Weighted clusters for the transverse-field Ising ferromagnet on the stacked Cairo pentagonal lattice, J = (−1, −1, −1, −1), h = 4

Spins 1/2 with Pauli matrices X, Y, Z sit on the infinite stacked Cairo pentagonal lattice (identical layers directly above each other). Its 3D cell has six sites (A1, A2, B1 to B4), and B2(0,−1,0) is B2 shifted by (0,−1,0) cells. Each cell's 16 bonds form four symmetry classes:
class 1, J₁ = −1: A1–B1, A1–B2(0,−1,0), A1–B3, A1–B4, A2–B1(1,0,0), A2–B2, A2–B3, A2–B4(1,1,0) (in a layer, making sheets)
class 2, J₂ = −1: B1–B2, B3–B4(1,0,0) (in a layer, making dimers)
class 3, J₃ = −1: A1–A1(0,0,1), A2–A2(0,0,1) (between layers, making chains)
class 4, J₄ = −1: B1–B1(0,0,1), B2–B2(0,0,1), B3–B3(0,0,1), B4–B4(0,0,1) (between layers, making chains)
H = Σ J ZᵢZⱼ − h Σ Xᵢ counts each bond once, with h = 4. Bound the ground-state energy per site, e.

Bounds are rounded outwards (lower ones down, upper ones up). Gaps and percentages come from the printed numbers.

Let z₁, z₂, z₃, z₄ be the means of ⟨ZZ⟩ over each class and x(A), x(B) those of ⟨X⟩ over each letter's sites. Then e = −(4/3)z₁ − (1/3)z₂ − (1/3)z₃ − (2/3)z₄ − (4/3)x(A) − (8/3)x(B). A site's X term anticommutes with its half of its bonds, of norm 3 at an A site and 2.5 at a B site. Their squares add, so e ≥ −(1/3)√(4² + 3²) − (2/3)√(4² + 2.5²) ≥ −4.8114.

Any state bounds e from above. These repeat a unit along the given cell vectors, perhaps with commuting or disjoint gates on top, so that interval arithmetic can evaluate them on the infinite lattice.
optimized unit | repeated by | e ≤
six unentangled spins | (1,0,0) (0,1,0) (0,0,1) | −4.1714
six spins with 16 commuting gates exp(−iθSᶻSᶻ), one a bond, in local axes | (1,0,0) (0,1,0) (0,0,1) | −4.2205
one 12-site cluster | (1,0,1) (0,1,1) (0,0,2) | −4.1987
one 12-site cluster joined by three 4-site gates | (1,0,0) (0,1,0) (0,0,2) | −4.2164

For Anderson's cluster bound, spread one cell's total couplings, −8 for z₁, −2 for z₂, −2 for z₃, −4 for z₄, −8 for x(A) and −16 for x(B), over the matching terms in a cluster, to make an operator W. Averaged over its symmetry copies, ⟨W⟩ = 6e in the ground state, so e ≥ λ/6 for its lowest eigenvalue λ. The weights can be tuned, and other terms added with weights that cancel over equivalent places, since neither changes that average. These are five of 38 clusters tried with tuned weights, each the best trade-off of bound and simplicity in its size range, except IV, picked as a weaker contrast:
I, B1 with its five neighbours and two further sites: B1, B2, A2(−1,0,0), B1(0,0,1), B1(0,0,−1), A1, A2(−1,0,1), A2(−1,0,−1)
II, B1 with its five neighbours and four further sites: B1, B2, B1(0,0,1), B1(0,0,−1), A1, A2(−1,0,0), A1(0,0,1), A1(0,0,−1), A2(−1,0,1), A2(−1,0,−1)
III, a class-1 bond with eight of its nine neighbours and one further site: A1, B1, B2, B3, B4, A1(0,0,1), A1(0,0,−1), B1(0,0,1), B1(0,0,−1), A2(−1,0,0), A2
IV, B1 with four of its five neighbours and six further sites: B1, B1(0,0,1), B1(0,0,−1), A1, A2(−1,0,0), B2(0,0,1), B2(0,0,−1), A1(0,0,1), A1(0,0,−1), A2(−1,0,1), A2(−1,0,−1)
V, a class-1 bond with its nine neighbours and one further site: A1, B1, B2, B3, B4, A1(0,0,1), A1(0,0,−1), B1(0,0,1), B1(0,0,−1), A2(−1,0,0), B2(0,−1,0), A2

The table has certified lower bounds on e, with the number of free weights in brackets. The gap is from a row's best bound to the best trial state's energy, relative to that energy's magnitude, 4.2205.
cluster | sites | bonds by class | equal weights | tuned weights | added pair terms | added three-site terms | gap | seconds
I | 8 | 4+1+2+2 | −4.4651 | −4.3378 (6) | −4.3282 (19) | −4.3280 (72) | 2.5% | 1
II | 10 | 6+1+4+2 | −4.4006 | −4.3183 (4) | −4.3130 (12) | −4.3130 (50) | 2.2% | 1
III | 11 | 8+1+2+2 | −4.4750 | −4.3042 (13) | −4.2882 (64) | not run | 1.6% | 23
IV | 11 | 6+2+4+2 | −4.4688 | −4.3259 (4) | −4.3208 (15) | −4.3205 (60) | 2.4% | 12
V | 12 | 9+1+2+2 | −4.5109 | −4.2955 (15) | not run | not run | 1.8% | 3
On III, tuned weights close 67% of the gap from −4.4750 and added pair terms 6.3%.

Number the sites of II from 1 to 10. Each row's terms share its weight evenly.
for | terms | equal weight | mean in a ground state of that W | tuned weight
z₁ | 1–5, 1–6 | −8/3 | 0.449 | −6.4
z₁ | 3–7, 3–9, 4–8, 4–10 | −16/3 | 0.370 | −1.6
z₂ | 1–2 | −2 | 0.304 | −2
z₃ | 5–7, 5–8, 6–9, 6–10 | −2 | 0.364 | −2
z₄ | 1–3, 1–4 | −4 | 0.398 | −4
x(A) | 5, 6 | −8/3 | 0.809 | −6.2
x(A) | 7, 8, 9, 10 | −16/3 | 0.871 | −1.8
x(B) | 1 | −4 | 0.745 | −11.3
x(B) | 2 | −4 | 0.947 | −1
x(B) | 3, 4 | −8 | 0.842 | −3.7
Equal weights let x(B) be 0.745 on site 1 but 0.947 on the equivalent site 2. Tuning gives these two terms the weights −11 and −1.0, and both means become 0.853 in a mixture of the tuned W's lowest states. With these rounded weights, interval Cholesky factorization proves W ≥ −25.9096, so e ≥ −4.3183.

That optimum still tells apart operators that the lattice makes equivalent. Added terms equalize the set below, the best of up to four tried, using one of the eight further free weights.
added terms | mean beforehand | weight
Z₁Z₇, Z₁Z₈, Z₁Z₉, Z₁Z₁₀ | 0.241 | −1.1
Z₃Z₅, Z₄Z₅, Z₃Z₆, Z₄Z₆ | 0.283 | 1.1
The ten earlier weights are now −6.9, −1.1, −2, −2, −4, −5.6, −2.4, −12.6, −1, −2.4. With this rounding, W ≥ −25.8850, so e ≥ −4.3142, a gain of 0.0041. The table's −4.3130 comes from a separate certificate, with all twelve free weights tuned to seven decimals.

The best lower bound is the table's entry for III with added pair terms, whose certificate isn't printed. So −4.2882 ≤ e ≤ −4.2205, which is 0.0491 to 0.1168 below the unentangled state's −4.1714. Quantum Monte Carlo on 1152 sites at temperature 1/10 gives an uncertified −4.2267 ± 0.0008, 91% of the way from the lower bound to the upper.
uncertified mean | optimum of cluster III | best trial state | difference × coefficient in e
z₁ | 0.3348 | 0.3905 | −0.0743
z₂ | 0.3260 | 0.3619 | −0.0120
z₃ | 0.3500 | 0.4240 | −0.0247
z₄ | 0.3272 | 0.3619 | −0.0231
x(A) | 0.8390 | 0.7676 | 0.0952
x(B) | 0.8548 | 0.8150 | 0.1061
The last column adds up to 0.0672, which differs from cluster III's gap of 0.0677 owing to rounding.

Retuning cluster III, without added terms, at other values of h gives these bounds, beside some of its uncertified means:
h | e ≥ | x(A) | x(B)
1 | −2.7615 | 0.17 | 0.20
2 | −3.0500 | 0.35 | 0.41
3 | −3.5528 | 0.59 | 0.64
5 | −5.2058 | 0.93 | 0.94
6 | −6.1571 | 0.96 | 0.96
8 | −8.1079 | 0.98 | 0.98
Used as a trial state at another h, the original ground state has energy e + (−(1/3)x(A) − (2/3)x(B))(h − 4), which can't be below that row's bound. Since e ≤ −4.2205, h = 6 gives (1/3)x(A) + (2/3)x(B) ≤ (−6.1571 + 4.2205)/(−2) ≤ 0.969 and h = 3 gives (1/3)x(A) + (2/3)x(B) ≥ (−3.5528 + 4.2205)/1 ≥ 0.667.